Consistent marginals for a spin-½ Heisenberg strip with three sites, two squares and one hexagon per cell

Each cell n ∈ ℤ has spins aₙ, bₙ and cₙ of length ½ (ħ = 1), and

H = Σₙ [1.5 aₙ·bₙ + aₙ·cₙ + cₙ·aₙ₊₂ + aₙ·bₙ₊₁ + bₙ·aₙ₊₁].

Bound the ground-state energy per cell, e, by requiring a cluster's density matrix to look translation invariant.

Gaps and percentages come from the printed, rounded numbers, unless stated otherwise.

On the consecutive sites c₁, a₂, b₂, c₂, a₃, b₃, c₃ (written c₁…c₃), sharing each term equally among its copies gives

K = (3/4) (a₂·b₂ + a₃·b₃) + (1/2) (a₂·c₂ + a₃·c₃) + c₁·a₃ + a₂·b₃ + b₂·a₃,

whose translates add up to H. The sectors of K begin at −2.046 for total spin ½ (14 multiplets), −2.1720 for 3/2 (14), −0.829 for 5/2 (6) and 1.375 for 7/2 (1). So e ≥ −2.1720 (bounds are verified and rounded outwards). Averaged over translations, the true state has the same reduced density matrix (marginal) on c₁…c₂ and c₂…c₃, and minimizing ⟨K⟩ under that condition raises the bound to −2.1302. To see what matters, each row below requires one more operator to have the same mean on all its copies in the cluster. Each was picked for its gain and simplicity, from up to 13 tried at that step.

operator | copies' means in the previous optimal density matrix | e ≥ | part of the full gain so far | lost if only this row is dropped (from unrounded values)
aₙ·bₙ | −0.372, −0.299 | −2.1626 | 22% | 66%
cₙ·bₙ₊₁ | 0.240, 0.207 | −2.1522 | 47% | 47%
aₙ·cₙ | −0.38, −0.25 | −2.1352 | 88% | 27%
bₙ·cₙ | 0.219, 0.188 | −2.1312 | 98% | 6%
cₙ·cₙ₊₁ | 0.220, 0.231 | −2.1303 | 99.8% | 2%

The multipliers of these conditions add terms that cancel between translates. Rounded, they give the certificate

K′ = 0.3 a₂·b₂ + 1.2 a₃·b₃ + 0.3 a₂·c₂ + 0.7 a₃·c₃ + c₁·a₃ + a₂·b₃ + b₂·a₃ + 0.58 c₁·b₂ − 0.58 c₂·b₃ + 0.18 b₂·c₂ − 0.18 b₃·c₃ − 0.14 c₁·c₂ + 0.14 c₂·c₃.

The sectors of K′ begin at −2.13172 for total spin ½, −2.130 for 3/2, −1.138 for 5/2 and 1.375 for 7/2. So e ≥ −2.1318. The last row's −2.1303 uses the multipliers before rounding, and the full −2.1302 uses all the conditions, in separate certificates.

Matrix-product states of bond dimension χ give e ≤ −1.683 (χ = 2), −1.820 (χ = 4), −1.864 (χ = 8) and −1.866 (χ = 16 to 32). The best product state found has −1.375, so the correlation energy is about 0.491. The table's three lower bounds impose no condition, equal means for the terms of H, and equal marginals. The gap from the third to −1.866 is given relative to the correlation energy.

best cluster tried of each length | states | no condition | terms of H | marginals | gap | time
c₁…b₃ | 64 | −2.274 | −2.274 | −2.274 | 83% | 0.07 s
c₁…c₃ | 128 | −2.1720 | −2.159 | −2.1302 | 54% | 0.05 s
b₁…c₃ | 256 | −2.100 | −2.089 | −2.069 | 41% | 0.09 s
c₁…b₄ | 512 | −2.053 | −1.938 | −1.920 | 11% | 0.1 s
c₁…c₄ | 1024 | −2.007 | −1.931 | −1.902 | 7.3% | 0.3 s
b₁…c₄ | 2048 | −1.978 | −1.927 | −1.897 | 6.3% | 1 s
c₁…b₅ | 4096 | −1.988 | −1.910 | −1.891 | 5.1% | 9 s

Hence −1.891 ≤ e ≤ −1.866. The lower bound comes from the marginals on c₁…b₅, by a separate certificate that is not printed. On c₁…b₅, operators outside H close 43% of the gap left at −1.910.

uncertified mean | optimum on 7 spins | on 12 | trial state
aₙ·bₙ | −0.332 | −0.405 | −0.416
aₙ·cₙ | −0.316 | −0.336 | −0.327
cₙ·aₙ₊₂ | −0.362 | −0.336 | −0.327
aₙ·bₙ₊₁ | −0.528 | −0.306 | −0.294
bₙ·aₙ₊₁ | −0.427 | −0.306 | −0.294
cₙ·bₙ₊₁ | 0.210 | 0.229 | 0.228
bₙ·cₙ | 0.196 | 0.226 | 0.224
cₙ·cₙ₊₁ | 0.222 | 0.215 | 0.214

The optimum has entropy 2.18 bits on c₁…c₃ but 2.74 on c₁…c₂, a drop that no translation-invariant state can have. On c₁…b₅ the drop is 0.54 bits.

With coefficient g on O = aₙ·cₙ + cₙ·aₙ₊₂ + aₙ·bₙ₊₁ + bₙ·aₙ₊₁, equal marginals within c₁…c₄ and freshly optimized trial states with χ ≤ 16 give:

g | e ≥ | e ≤ | product state | gap | ⟨O⟩ at the optimum | in the trial state
0.25 | −1.1704 | −1.1689 | −0.6250 | 0.28% | −0.400 | −0.382
0.5 | −1.3328 | −1.3231 | −0.8750 | 2.2% | −0.881 | −0.835
1 | −1.902 | −1.866 | −1.375 | 7.3% | −1.294 | −1.243
1.5 | −2.581 | −2.520 | −1.875 | 9.5% | −1.401 | −1.352
2 | −3.293 | −3.208 | −2.375 | 10% | −1.442 | −1.394